Sums of squares for the gap of a qubit chain with a matrix-product ground state

On an infinite chain with the states |0⟩, |1⟩, Ω has amplitudes ⋯A(s₁)A(s₂)⋯, where
A(0) = [[0,1], [2,−2]]
A(1) = [[1,−1], [1,1]]
In H = Σhᵢ, each h projects 3 adjacent sites on the kernel of their density matrix in Ω. Bound the bulk gap Δ.

All bounds are rounded outwards (lower ones down, upper ones up). The percentage width comes from the printed bounds.

The entries of A(s₁)A(s₂)A(s₃) give the 3-site states that occur in Ω:
(1,1): −4|000⟩ + 2|010⟩ + 2|011⟩ + 6|100⟩ + |101⟩ − 4|110⟩ − 2|111⟩
(1,2): 6|000⟩ − 4|001⟩ − |010⟩ − 8|100⟩ + 5|101⟩ + 4|110⟩ − 2|111⟩
(2,1): 12|000⟩ + 2|001⟩ − 8|010⟩ − 4|011⟩ − 2|100⟩ + |101⟩ + 2|111⟩
(2,2): −16|000⟩ + 10|001⟩ + 8|010⟩ − 4|011⟩ + 4|100⟩ − 3|101⟩ + 2|110⟩ − 2|111⟩
They span 4 of 8 dimensions. Products of length 2 span all 2×2 matrices and 3 sites have exactly 4 zero-energy states. So on any longer stretch those differ only by their end indices, and Ω is the infinite chain's only one. The range of h is the orthogonal complement, spanned by these vectors:
|001⟩ + |011⟩ − |100⟩ − |110⟩
2|000⟩ + 2|010⟩ + |100⟩ − 2|101⟩ + |110⟩ − 2|111⟩
|000⟩ + |001⟩ + 2|010⟩ + |011⟩ + |100⟩ + 2|101⟩ + |110⟩ + 3|111⟩
|001⟩ − 2|010⟩ + 3|011⟩ + 2|100⟩ + 4|110⟩ − |111⟩

The transfer map E(X) = ΣA(s)XA(s)ᵀ is [[1,−1,−1,2], [1,1,1,−3], [1,1,1,−3], [5,−3,−3,5]] on X₁₁,X₁₂,X₂₁,X₂₂. From (x + 1)x²(x − 9) = 0 its top eigenvalue is λ = 9, with left eigenvector L = [[1,−1], [−1,2]] and right R = [[10,−11], [−11,29]]. The next in modulus is −1, so the correlation length is 0.455.

One site has density matrix [[677,−256], [−256,133]]/810. A single mode Σₓe^(ikx)(Oₓ − ⟨O⟩)Ω is orthogonal to Ω, so Δ is at most its energy f/S, where f and S are the Fourier sums over all x of ⟨O₀†HOₓ⟩ and of the connected Cₓ = ⟨O₀†Oₓ⟩. Cₓ and S come from unrounded values. Leaving out each O that repeats a bound:
O | ⟨O⟩ | C₀, C₁, C₂ | f | k | S | Δ ≤
|0⟩⟨0| | 677/810 | 0.137, −0.0121, 0.0126 | 0.2072 + 0.05408 cos k + 0.01538 cos 2k | π | 0.1899 | 0.888
|0⟩⟨1| | −128/405 | 0.0643, 0.0263, 0.00412 | 0.12674 + 0.10423 cos k + 0.0085199 cos 2k | π | 0.020957 | 1.49
|1⟩⟨0| | −128/405 | 0.736, 0.0263, 0.00412 | 0.87738 + 0.30258 cos k + 0.00073218 cos 2k | π | 0.69256 | 0.832
Optimizing a plane wave of one tensor B that replaces the A's on 1, 2, 3, 4, 5, 6 sites (4, 8, 16, 32, 64, 128 parameters, 0.09 s) gives Δ ≤ 0.778614, 0.778614, 0.778614, 0.778614, 0.778614, 0.778614 at k = π.

A short certificate, checked exactly, is M = 0.5{h₁,h₂} + 0.5{h₂,h₃} + {h₁,h₃} + 0.05h₁ + 0.12h₂ + 0.07h₃ ≥ 0, with h² = h. The anticommutators have total weight 1 at each distance up to 2, as in H², and farther terms commute and have products ≥ 0. So the translates of M add up to at most H² − 0.76H, and Δ ≥ 0.76.

Lower bounds. Let εₘ be the least nonzero level of m consecutive terms with open ends. Terms more than 2 apart commute, so their products are ≥ 0, and ‖h‖ ≤ 1. Squaring the block and adding its translates, as Knabe did, then gives Δ ≥ (mεₘ − 2²)/(m − 2). Gosset and Mozgunov's weights j(m + 1 − j) on the terms give (16/13)(ε₇ − 31/48) at m = 7. More flexibly, a semidefinite program makes Σᵢⱼhᵢhⱼ/(m − |i − j|) − γΣhᵢ/m + Y⊗1 − 1⊗Y ≥ 0 on the block, where Y acts on the excited states of m − 1 terms, within each class of strings that they connect. Over all translates Y cancels and only distant products are missing, so H² ≥ γH and Δ ≥ γ.
m | largest matrix | εₘ ≥ | Knabe | Gosset–Mozgunov | unknowns in Y | γ | seconds
3 | 32 | 0.8354 | none | none | 78 | 0.778595 | 0.03
4 | 64 | 0.8160 | none | none | – | not run | <0.01
5 | 128 | 0.8051 | 0.0085 | none | – | not run | <0.01
6 | 256 | 0.7984 | 0.1976 | 0.00337 | – | not run | 0.03
7 | 512 | 0.7939 | 0.311 | 0.182 | – | not run | 0.2

What mattered at m = 3. Each version of that inequality is limited by a worst block state (uncertified), whose products at distance 0, 1, … add up to about the best γ, in units of its energy. With Y = 0 it has 25, 50, 25% of its energy on successive terms, whereas Y forces equal shares.
version | products by distance | γ
Y = 0 | 1.000, −0.247, 0.001 | 0.754
full | 1.000, −0.223, 0.002 | 0.778595

So 0.778595 ≤ Δ ≤ 0.778614, a width of 0.0024% of the upper bound. A ring of 14 sites has gap 0.778613 (uncertified).